Bose–Bose mixture on the honeycomb lattice at filling 1/4 + 1/4

Each site of the infinite honeycomb lattice holds any number of bosons a and b, with n = n_a + n_b. A site has 3 neighbours.
H = −Σ_⟨ij⟩ K_ij + Σ u_i, with K_ij = a_i†a_j + ¼b_i†b_j + h.c. and u = 8n_a(n_a − 1) + 16n_b(n_b − 1) − 4n_a n_b.
Bound e, the lowest energy per site at mean density ⟨n_a⟩ = 1/4 and ⟨n_b⟩ = 1/4.

Bounds and percentage ranges are rounded outwards (lower ends down, upper ends up), and the tail's coefficients down. Gaps and other percentages come from the printed numbers.

Anderson's bound writes H as a sum of overlapping cluster Hamiltonians h, each at least its lowest level. A chemical potential handles the density: replacing u by v = u + 3.12n shifts e by 1.56. Each h conserves N = Σ n, so small N can be diagonalized (levels at or near the minimum are rounded down, to certified floors). For the tail of large N, h is bounded by a sum of one-site floors, since K_ij ≤ κ_i + κ_j with κ = n_a + ¼n_b, and minimizing over the composition gives u ≥ (31/7)n² − 8n_a − 16n_b. Of the coefficients of n_a and n_b, the lower is used for n.
A bond has h = −K₁₂ + (1/3)(v₁ + v₂). On |a, b⟩, |ab, 0⟩ (symmetrized) it is [2.08, −5/4; −5/4, 56/75]. For N = 0…6 the lowest levels, with their (N_a, N_b), are 0, 0.04 (1, 0), −0.0034 (1, 1), 0.763 (1, 2), 0.803 (2, 2), 4.277 (3, 2), 9.81 (4, 2). For whole n the floor is (31/21)n² − 4.5434n ≥ 5n − 15.345 on each end, so h ≥ 5N − 30.69, which is at least 4.31 from N = 7 on. So e ≥ −1.56 + 3/2 × (−0.0034) ≥ −1.566.

For the star of bonds around a site, let h be 0.72u + 2.2n_a + 1.4n_b at the centre, plus the mean of 0.28u + 0.94n_a + 0.74n_b − 1.5K over its 3 neighbours. For N = 0…5 the lowest levels, with their (N_a, N_b), are 0, −0.024 (1, 0), −0.0655 (1, 1), −0.036 (2, 1), −0.059 (2, 2), 0.062 (2, 3), and none is below 0.048 from there to N = 16. For whole n the floor is (558/175)n² − 10.495n ≥ 3n − 14.236 on the centre and (31/75)n² − (823/600)n ≥ 3n − 11.525 on each of 3 tips, so h ≥ 3N − 48.811, which is at least 2.189 from N = 17 on. The stars add up to H with u replaced by u + 3.14n_a + 2.14n_b, so e ≥ −1.32 − 0.0655 ≥ −1.386.

Trial states bound e from above. The best Gutzwiller product of one-site states that was found has probabilities P(0), P(1), … ≈ 0.656, 0.190, 0.152, 0.002, <0.001, … with |⟨a⟩| = 0.40 and |⟨b⟩| = 0.38. From its unrounded amplitudes, on-site energy −0.5837 and hopping −0.5905 give e ≤ −1.174. Products of clusters of 2 sites, holding 1/3 of the bonds, give −1.195. Those of 3 sites, holding 4/9 of the bonds, give −1.204.

In the table, a cluster's bonds first have equal weights within a class, each with its share of its ends. Then each u, n_a, n_b and bond gets its own weight. The chemical potential is optimized for every entry. Sectors up to the listed N are certified one by one, on symmetric states, which hold the lowest level by Perron–Frobenius. Gaps from the reweighted bounds to −1.204 are relative to T = 0.583, the size of the hopping energy in the cluster product.
clusters | sites | N ≤ | states in the largest sector | e ≥ (equal) | e ≥ (reweighted) | gap | seconds
bonds | 2 | 18 | 50 | −1.563 | −1.563 | 62% | 0.6
pairs of adjacent bonds | 3 | 11 | 300 | −1.464 | −1.449 | 42% | 1
stars | 4 | 18 | 8522 | −1.404 | −1.386 | 31% | 45

Once averaged over the lattice's symmetries, a state has the same ⟨n⟩, ⟨u⟩ and ⟨K⟩ throughout each class, and reweighting exploits that. The optimum of the equally weighted stars has these uncertified averages:
part | averages | its best share of the class's u or K
α: 1 site of degree 3 | ⟨n⟩ = 0.53, ⟨u⟩ = −0.684 | 0.72
β: 3 sites of degree 1 | ⟨n⟩ = 0.47, ⟨u⟩ = −0.692 | 0.28
3 bonds α–β | ⟨K⟩ = 0.48 | 1.00
After reweighting, ⟨u⟩ = −0.664 on sites and ⟨K⟩ = 0.48 on bonds. Leaving the weights of n or of u unoptimized gives −1.404 or −1.403. With all weights free, also making equivalent sites agree on every P(n) up to n = 4 adds nothing visible. At the reweighted optimum (−1.386) the 4-site cluster has N = 2, and P(n) ≈ 0.666, 0.168, 0.166, <0.001, … on a site of degree 3, against 0.663, 0.175, 0.160, 0.002, <0.001, … in the cluster product. Thus −1.386 ≤ e ≤ −1.204, and the Gutzwiller bound is too high by 5.1% to 37% of T.

With the hopping scaled by s, using reweighted pairs of adjacent bonds:
s | e ≥ | Gutzwiller e ≤
1/4 | −1.031 (limited by the tail) | −0.999
1/2 | −1.124 (limited by the tail) | −0.999
3/4 | −1.270 | −1.047
5/4 | −1.648 | −1.334
3/2 | −1.857 | −1.512
2 | −2.295 | −1.895
As e is concave in s, the true hopping energy at s = 1 is at least (−2.295 + 1.204)/1 = −1.091 and at most (−1.204 + 1.031)/0.75 < −0.230.